Branching on symmetry in a 2-RDM bound: 8 electrons in 6 orbitals of cis-diazene with its H1–N2–N3–H4 dihedral at 0°

cis-diazene (H₂N₂, SMILES [H]/N=N\[H], with its heavy atoms numbered from the left), with its H1–N2–N3–H4 dihedral at 0°. Bond lengths in Å: H1–N2 1.04; N2–N3 1.21. We keep 8 electrons in 6 localized RHF/def2-SVP orbitals, and freeze the other 8. Filled in the mean field: 1 = σ(H1–N2), 2 = sp(N2), 3 = sp(N3), 4 = π(N2–N3). Empty: 5 = π*(N2–N3), 6 = σ*(H1–N2).

H = Σ h_pq E_pq + ½ Σ (pq|rs)(E_pq E_rs − δ_qr E_ps), where E_pq = a_p†a_q + b_p†b_q, and a and b annihilate up and down electrons. Our bounds are for this finite model, defined by these rounded integrals, with h_pq = h_qp, (pq|rs) = (qp|rs) = (rs|pq) and all others zero. Repulsion integrals under 5 were replaced by their mean field. All energies are in millihartree.
h11 = −4020, h22 = −3892, h33 = −3445, h44 = −3736, h55 = −3550, h66 = −2955, h12 = −163, h13 = 134, h16 = 596, h23 = −64, h26 = −28, h36 = 4, h45 = −241
(11|11) = 773, (11|22) = 517, (11|33) = 279, (11|44) = 435, (11|55) = 459, (11|66) = 674, (22|22) = 773, (22|33) = 314, (22|44) = 471, (22|55) = 508, (22|66) = 500, (33|33) = 773, (33|44) = 471, (33|55) = 508, (33|66) = 277, (44|44) = 536, (44|55) = 548, (44|66) = 409, (55|55) = 589, (55|66) = 433, (66|66) = 651
(12|12) = 29, (14|14) = 22, (15|15) = 27, (16|16) = 169, (24|24) = 32, (25|25) = 46, (26|26) = 33, (34|34) = 32, (35|35) = 46, (36|36) = 12, (45|45) = 172, (46|46) = 12, (56|56) = 17
(11|12) = 21, (11|16) = −58, (11|23) = 5, (11|26) = −39, (11|36) = 35, (11|45) = 132, (22|12) = 29, (22|13) = −11, (22|16) = −143, (22|23) = −5, (22|26) = 12, (22|36) = 11, (22|45) = 152, (33|12) = −14, (33|13) = −7, (33|16) = −47, (33|23) = −5, (33|26) = 23, (33|36) = −60, (33|45) = −152, (44|13) = −15, (44|16) = −97, (44|26) = 14, (44|36) = −10, (55|12) = 8, (55|13) = −14, (55|16) = −113, (55|26) = 7, (55|36) = −15, (66|12) = 11, (66|16) = −25, (66|26) = −30, (66|36) = 33, (66|45) = 117
(12|16) = −16, (12|26) = −23, (12|45) = 18, (13|16) = 16, (14|15) = 23, (14|24) = 11, (14|25) = 15, (14|46) = −13, (14|56) = −16, (15|24) = 14, (15|25) = 20, (15|35) = −5, (15|46) = −15, (15|56) = −19, (16|26) = −11, (16|36) = 7, (16|45) = −52, (24|25) = 36, (24|46) = −5, (24|56) = −9, (25|35) = −10, (25|46) = −8, (25|56) = −12, (26|45) = −9, (34|35) = −36, (36|45) = 28, (46|56) = 13

We want a narrow window on the energy E of the lowest singlet. Does symmetry help more than further positivity conditions? The variational 2-RDM (two-electron reduced density matrix) lower bound, or bootstrap, is a semidefinite program. Its unknowns are the one- and two-body moments (expectation values), and it minimizes ⟨H⟩ under conditions that the true state meets. The moments that it finds, the minimizer, need not be those of any state. They can be taken real, and averaged over spin rotations and the changes of orbitals' signs that leave H unchanged. We start with the sum rules ⟨N⟩ = 8, ⟨E_pq N⟩ = 8⟨E_pq⟩ and ⟨S²⟩ = 0, and with ⟨O†O⟩ ≥ 0 for every O that removes two electrons (the P condition), adds two (Q) or moves one (G). Our plan from the start is to branch on a symmetry. In the first step we compare that with some cheap conditions, and then we set a target for the gap. At each later step we try further conditions, going on to larger ones, up to a limit, if none gains much. We shortlist them by their results, and from that list keep the cheapest that meets the target, or else the cheapest that gains at least two thirds as much as the best.

For orbital 1, say, α1 = a1†a1, β1 = b1†b1, α1′ = 1 − α1, n1 = E11, m1 = 2 − n1, S1 is its spin, and z1, s1 and d1 project on zero, single and double occupation. A configuration lists the number of electrons in each orbital. The upper bound comes from a trial state, here the lowest singlet eigenvector, at −17676.954. Its main configurations, with their weights rounded down, are 222200 94.1%, 222020 4.0%, 022202 0.82%, 122111 0.23%, 220220 0.15%, 202220 0.13%. Numbers are computed in floating point unless they are called proved. Proved bounds are rounded outwards. Unproved energies and gains can be off by 1 in their last digit, as we round them so that they add up. Working uses the printed numbers, an expectation value given without working uses the unrounded moments, and a 0 may be a small number rounded.

Step 1. P, Q and G give −17680.005, which leaves a gap of 3.051. We show a few of the moments, rounded, in units of 10⁻⁴. We mostly pick ones that differ a lot from the trial state's, or that a test below depends on.
moment | meaning | trial state | minimizer
z1 | σ(H1–N2) empty | 89 | 100
m1m3 | holes in σ(H1–N2) times holes in sp(N3) | 3 | 55
m1n5 | holes in σ(H1–N2) times electrons in π*(N2–N3) | 50 | 178
m1n6 | holes in σ(H1–N2) times electrons in σ*(H1–N2) | 392 | 455
n5n6 | electrons in π*(N2–N3) times electrons in σ*(H1–N2) | 59 | 217
E61² | a pair from σ(H1–N2) to σ*(H1–N2) | −1857 | −1964
E51E64 | electrons from σ(H1–N2) to π*(N2–N3) and from π(N2–N3) to σ*(H1–N2) | 156 | 510
Against the trial state, the minimizer changes the terms of H that move no electrons by +3.81. Among the others, it saves most on moving a pair from σ(H1–N2) to σ*(H1–N2) (−1.81), then two electrons from σ(H1–N2) and π(N2–N3) to π*(N2–N3) and σ*(H1–N2) (−1.79), then a pair from sp(N2) to σ*(H1–N2) (−0.65).
With K = n5 + n6 electrons excited, ⟨K(K − 1)⟩/⟨K⟩ would be 1 for double excitations alone. It is 1.04 in the trial state and 1.28 in the minimizer, whose excitations come in larger bunches.

To find the numbered tests, we scan thousands of simple inequalities at the minimizer, and pick a few that it breaks, favouring short ones with a large estimated gain. For contrast, we sometimes add one that it meets.

(1) X = n6 − m1, the electrons in σ(H1–N2) and σ*(H1–N2) less 2, takes integer values, so X² ≥ X.
⟨X⟩ = ⟨n6 − m1⟩ = 268 − 233 = 35
⟨X²⟩ = ⟨m1 + n6 + 2 z1 + 2 d6 − 2 m1n6⟩ = 233 + 268 + 2(100) + 2(117) − 2(455) = 25
⟨½X(X − 1)⟩ = ½(25) − ½(35) = −5, which is impossible. The trial state gives 9.3.

Erdahl's T1 condition is ⟨O†O + OO†⟩ ≥ 0 for any sum O of products of three annihilators. The three-body terms cancel. T2 is like T1, but for products of a creator followed by two annihilators. Braces limit O to some orbitals. Three sets in braces give the orbitals for each of O's three factors. Doublet or quartet limits O to that spin.
A condition's cost is its number of Lagrange multipliers: one for an equation or inequality, and r(r + 1)/2 for each spin block with r rows, which makes 2034 for P, Q and G. Its least eigenvalue is that of its matrix at the current minimizer, in the moments' units, with a row for each distinct product of operators. Its gain is the rise in the bound when we add it and solve again.
To search for good orbitals for a type of condition, we estimate the gains of many choices, solve with up to three of the most promising, and list the best. Other candidates may just take the orbitals of a numbered test. In all we solve with 7 conditions, and list 4.
condition | cost | least eigenvalue | gain
(1) for every choice of orbitals | 15 | – | 0.033
doublet T1 on {6}{1,2,3}{1,2,3,6} | 78 | −11 | 0.265
T2 on {4,5}†{1,6}{3,6} | 126 | −17 | 0.517
quartet T2 on {1,4,5,6} | 300 | −17 | 0.644

Now consider symmetry. Every term of H changes the number of electrons in {4,5} by an even amount, so an eigenstate can be taken to have a definite parity there, which is that of the number of singly occupied orbitals.
{4,5} is even in the trial state, which requires s4 − s5 = 0. The minimizer has ⟨s4 − s5⟩ = 41 − 45 = −4, which shows that it mixes in the other parity.

We can ask that a few orbitals have a positive reduced density matrix, with only the electron numbers and spins that the other orbitals can complete. Its higher moments are new unknowns, shared with any other condition on those orbitals.
We can add the density matrix of such a set with both parities, or branch: solve once with only its even states and once with only its odd ones, and take the lower of the two bounds.
orbitals | both parities | even | odd | gain
{4,5} | −17680.005 | −17679.624 | −17455.533 | 0.381
As planned, we branch on {4,5}, which gains less than the best of the conditions above, even though we put a low cap on their cost. Adding all of T1 instead would gain 1.401 at a cost of 2695. The odd branch is already above the trial state, so only the even one needs more work, and its gap is 2.670. We set a target of 0.2. From now on, a density matrix keeps only the states that can occur in that branch.

Step 2.
moment | meaning | trial state | minimizer
z1 | σ(H1–N2) empty | 89 | 101
m1n5 | holes in σ(H1–N2) times electrons in π*(N2–N3) | 50 | 193
n5n6 | electrons in π*(N2–N3) times electrons in σ*(H1–N2) | 59 | 224
E61² | a pair from σ(H1–N2) to σ*(H1–N2) | −1857 | −1959
E41E65 | electrons from σ(H1–N2) to π(N2–N3) and from π*(N2–N3) to σ*(H1–N2) | 257 | 364
⟨K(K − 1)⟩/⟨K⟩ is 1.31, against 1.04 in the trial state.

The negative eigenvalues of the whole T1 matrix, over spin orbitals, add up to −229 in those units, with most weight on products of the orbitals 146 (17%), 156 (17%), 166 (9%) and 366 (7%). Those of T2 add up to −2394, led by 4†16 (4%), 1†16 (4%), 5†45 (4%) and 5†16 (4%).

(2) This tests the amplitude for moving two electrons from σ(H1–N2) and π*(N2–N3) to π(N2–N3) and σ*(H1–N2) with the T1 operators u = a1b5a6, v = b1a5a6 and w = a4a6b6, writing (u,v) for ⟨u†v + vu†⟩.
(u,u) = ⟨α1β5α6 + α1′β5′α6′⟩ = ⟨½ m1 − ¼ m1n5 − ¼ m1n6 + ¼ n5n6 − ⅓ S1·S5 + ⅓ S1·S6 − ⅓ S5·S6⟩ = ½(229) − ¼(193) − ¼(449) + ¼(224) − ⅓(12) + ⅓(−7) − ⅓(−19) = 10
(v,v) = ⟨β1α5α6 + β1′α5′α6′⟩ = ⟨½ m1 − ¼ m1n5 − ¼ m1n6 + ¼ n5n6 − ⅓ S1·S5 − ⅓ S1·S6 + ⅓ S5·S6⟩ = ½(229) − ¼(193) − ¼(449) + ¼(224) − ⅓(12) − ⅓(−7) + ⅓(−19) = 2
(w,w) = ⟨α4α6β6 + α4′α6′β6′⟩ = ⟨½ m4 + d6 − ½ m4n6⟩ = ½(872) + 116 − ½(112) = 496
(u,v) = ⟨−a1†b5†b1a5⟩ = ⟨⅔ S1·S5⟩ = ⅔(12) = 8
(u,w) = ⟨−a4†b6†b5a1⟩ = ⟨−⅓ E41E65 − ⅙ E61E45⟩ = −⅓(364) − ⅙(−233) = −82.5
(v,w) = ⟨a4†b6†b1a5⟩ = ⟨⅙ E41E65 + ⅓ E61E45⟩ = ⅙(364) + ⅓(−233) = −17
For O = 7u − 4v + w, (O,O) = 49(10) + 16(2) + 496 − 56(8) + 14(−82.5) − 8(−17) = −449, which is impossible. The trial state gives 424. Mixing in 449/873 ≈ 51% of the trial state would repair it, so alone it can close at most that much of the gap.

(3) An orbital that is empty or doubly occupied acts as a spin ½ (Anderson's pseudospin), which adding a pair flips. W = ¼[(n2 − 1)(n3 − 1) + (E23² + E32²)] is a product of the pseudospins of sp(N2) and sp(N3). It is ¼ or −¾ if neither is singly occupied, and otherwise 0. So W ≤ ¼(1 − s3).
⟨¼(1 − s3) − W⟩ = ⟨¼ m2 + ½ z3 − ¼ m2m3 − ½ E32²⟩ = ¼(70) + ½(18) − ¼(18) − ½(40) = 2, so it holds. The trial state gives 3.9.

(4) W = S1·S4 − 3 S1·S5 vanishes unless σ(H1–N2) has an unpaired electron. If only orbital 4 has one too, W ≥ −¾, and if only 5 has, W ≥ −¾. If both have, W is −½ in the quartet and ½ ± ½√13 in the doublets. So, rounding down, W ≥ −(11/8) s1.
⟨(11/8) s1 + S1·S4 − 3 S1·S5⟩ = (11/8)(28) + (−18) − 3(12) = −15.5, which is impossible. The trial state gives 16.7.

(5) This tests the amplitude for moving two electrons from σ(H1–N2) and π*(N2–N3) to π(N2–N3) and σ*(H1–N2) with the T2 operators u = E41a6, v = E56a6 and w = E14a6.
(u,u) = ⟨m1 − ½ m1m4 − ½ m1n6 + ½ m4n6 − 2 S1·S4⟩ = 229 − ½(93) − ½(449) + ½(112) − 2(−18) = 50
(v,v) = ⟨½ n5 + d6 − ½ n5n6⟩ = ½(976) + 116 − ½(224) = 492
(w,w) = ⟨m4 − ½ m1m4 + ½ m1n6 − ½ m4n6 − 2 S1·S4⟩ = 872 − ½(93) + ½(449) − ½(112) − 2(−18) = 1030
(u,v) = ⟨½ E41E65⟩ = ½(364) = 182
(u,w) = ⟨E41²⟩ = 78
(v,w) = ⟨½ E14E65⟩ = ½(12) = 6
For O = 13u − 5v − w, (O,O) = 169(50) + 25(492) + 1030 − 130(182) − 26(78) + 10(6) = −3848, which is impossible. The trial state gives 5557. So alone it can close at most 3848/9405 ≈ 41% of the gap.

A density matrix has a row for each allowed state. Higher moments are chosen to make the least eigenvalue as large as possible, even where kept conditions share them.
We solve with 20 conditions, and list 12. From a long list like this one we also drop some at random, but never the best of all.
condition | cost | least eigenvalue | gain
(2) alone | 1 | – | 0.043
(5) alone | 1 | – | 0.140
(2) with any coefficients | 6 | −6.5 | 0.044
density matrix of {2,3} | 15 | 0.14 | 0.000
density matrix of {1,4,5} | 33 | −1.9 | 0.043
T1 on {1,2,6} | 37 | −5.2 | 0.051
(4) for every choice of orbitals | 120 | – | 0.024
density matrix of {1,4,5,6} | 161 | −5.7 | 1.641
quartet T2 on {1,3,5,6}†{1,5,6}{4,5,6} | 300 | −19 | 0.627
quartet T2 on {1,4,5,6} | 300 | −19 | 0.613
T2 on {4,5}†{1,6}{1,2,3,6} | 355 | −19 | 0.534
doublet T1 on {5,6}{1,2,4}{1,3,4} | 406 | −15 | 0.315
We keep the density matrix of {1,4,5,6}, and the gap falls to 1.029.

Step 3.
moment | meaning | trial state | minimizer
m1n5 | holes in σ(H1–N2) times electrons in π*(N2–N3) | 50 | 73
m2n6 | holes in sp(N2) times electrons in σ*(H1–N2) | 34 | 57
n5n6 | electrons in π*(N2–N3) times electrons in σ*(H1–N2) | 59 | 96
E62² | a pair from sp(N2) to σ*(H1–N2) | −410 | −555
E61E54 | electrons from σ(H1–N2) to σ*(H1–N2) and from π(N2–N3) to π*(N2–N3) | 743 | 795

The negative eigenvalues of T1 add up to −38, led by 166 (17%), 456 (14%), 455 (13%) and 255 (10%). Those of T2 add up to −695, led by 4†45 (4%), 4†16 (3%), 4†25 (3%) and 5†45 (3%).

T2′ extends T2 by letting each of its two squares add its own single annihilators, on any of the same orbitals, to O.
We solve with 11 conditions, and list 6.
condition | cost | least eigenvalue | gain
T1 on {1,6}{1,2,3}{2,3,6} | 181 | −1.9 | 0.013
T1 on {1,2,3,6} | 220 | −1.9 | 0.013
density matrix of {1,2,3,6} | 287 | −1.2 | 0.465
quartet T2 on {1,3,5,6}†{1,5,6}{4,5,6} | 300 | 0.34 | 0.000
T2 on {2,3}†{5,6}{1,2,4} | 378 | −0.83 | 0.010
T2′ on {1,2,6}†{1,2}{1,6} | 423 | −1.4 | 0.013
The last addition has cut the gain of quartet T2 on {1,3,5,6}†{1,5,6}{4,5,6} from 0.627 to 0.000. We keep the density matrix of {1,2,3,6}, and the gap falls to 0.564.

Step 4.
moment | meaning | trial state | minimizer
n6 | electrons in σ*(H1–N2) | 243 | 251
m4n6 | holes in π(N2–N3) times electrons in σ*(H1–N2) | 58 | 69
n5n6 | electrons in π*(N2–N3) times electrons in σ*(H1–N2) | 59 | 74
E61E54 | electrons from σ(H1–N2) to σ*(H1–N2) and from π(N2–N3) to π*(N2–N3) | 743 | 793
E63E54 | electrons from sp(N3) to σ*(H1–N2) and from π(N2–N3) to π*(N2–N3) | −650 | −705
Against the trial state, the minimizer changes the terms of H that move no electrons by +1.23. Among the others, it saves most on moving two electrons from σ(H1–N2) and π(N2–N3) to π*(N2–N3) and σ*(H1–N2) (−0.44), then two electrons from sp(N3) and π(N2–N3) to π*(N2–N3) and σ*(H1–N2) (−0.31), then a pair from sp(N2) to σ*(H1–N2) (−0.23).

The negative eigenvalues of T1 add up to −25, led by 456 (37%), 156 (11%), 455 (9%) and 166 (8%). Those of T2 add up to −347, led by 4†45 (7%), 5†45 (6%), 4†25 (4%) and 2†25 (4%).

We solve with 7 conditions, and list 5.
condition | cost | least eigenvalue | gain
quartet T2 on {4,5}†{1,4,5,6}{2,4,5,6} | 210 | −1.1 | 0.042
density matrix of {1,2,3,5} | 360 | −0.23 | 0.165
T2 on {4,5}†{4,5}{1,2,6} | 378 | −2.3 | 0.042
T2′ on {1,2,6}†{1,2}{1,6} | 423 | 1.8 | 0.000
doublet T1 on {5,6}{1,4,5}{2,3,5} | 435 | −0.21 | 0.000
We keep the density matrix of {1,2,3,5}, and the gap falls to 0.399.

Step 5.
moment | meaning | trial state | minimizer
m3 | holes in sp(N3) | 60 | 65
n5 | electrons in π*(N2–N3) | 940 | 948
n6 | electrons in σ*(H1–N2) | 243 | 249
E61E54 | electrons from σ(H1–N2) to σ*(H1–N2) and from π(N2–N3) to π*(N2–N3) | 743 | 772
E63E54 | electrons from sp(N3) to σ*(H1–N2) and from π(N2–N3) to π*(N2–N3) | −650 | −705

The negative eigenvalues of T1 add up to −16, led by 456 (42%), 455 (11%), 166 (8%) and 156 (7%). Those of T2 add up to −203, led by 4†45 (9%), 5†45 (7%), 3†45 (4%) and 2†45 (4%).

We solve with 6 conditions, and list 3.
condition | cost | least eigenvalue | gain
density matrix of {3,4,5,6} | 161 | −0.52 | 0.222
T1 on {1,2,3,4} | 220 | 9418 | 0.000
T2 on {4,5}†{4,5}{1,2,6} | 378 | −0.29 | 0.004
We keep the density matrix of {3,4,5,6}, and the gap falls to 0.177.

That meets the target. Without branching, the same additions and the density matrix of {4,5} with both parities would leave 0.296. For comparison, the even branch would leave 1.515 with all of T1 at a cost of 2695, or 0.040 with all of T2′ at a cost of 30201.

For the conditions that we kept, the Lagrange multipliers write H as a constant plus terms with nonnegative expectation values (a sum-of-squares certificate, too long to print). Rounding them and the trial state, checking in exact arithmetic and rounding the result outwards proves that the odd branch is at least −17455.534, and that −17677.132 ≤ E ≤ −17676.954.
Evaluating the certificate in the trial state shows where the remaining gap is, rounded so as to add up: 0.007 in P, 0.037 in Q, 0.063 in G, 0.027 in the density matrix of {1,4,5,6}, 0.010 in the density matrix of {1,2,3,6}, 0.014 in the density matrix of {1,2,3,5} and 0.019 in the density matrix of {3,4,5,6}. The other condition has under 0.001.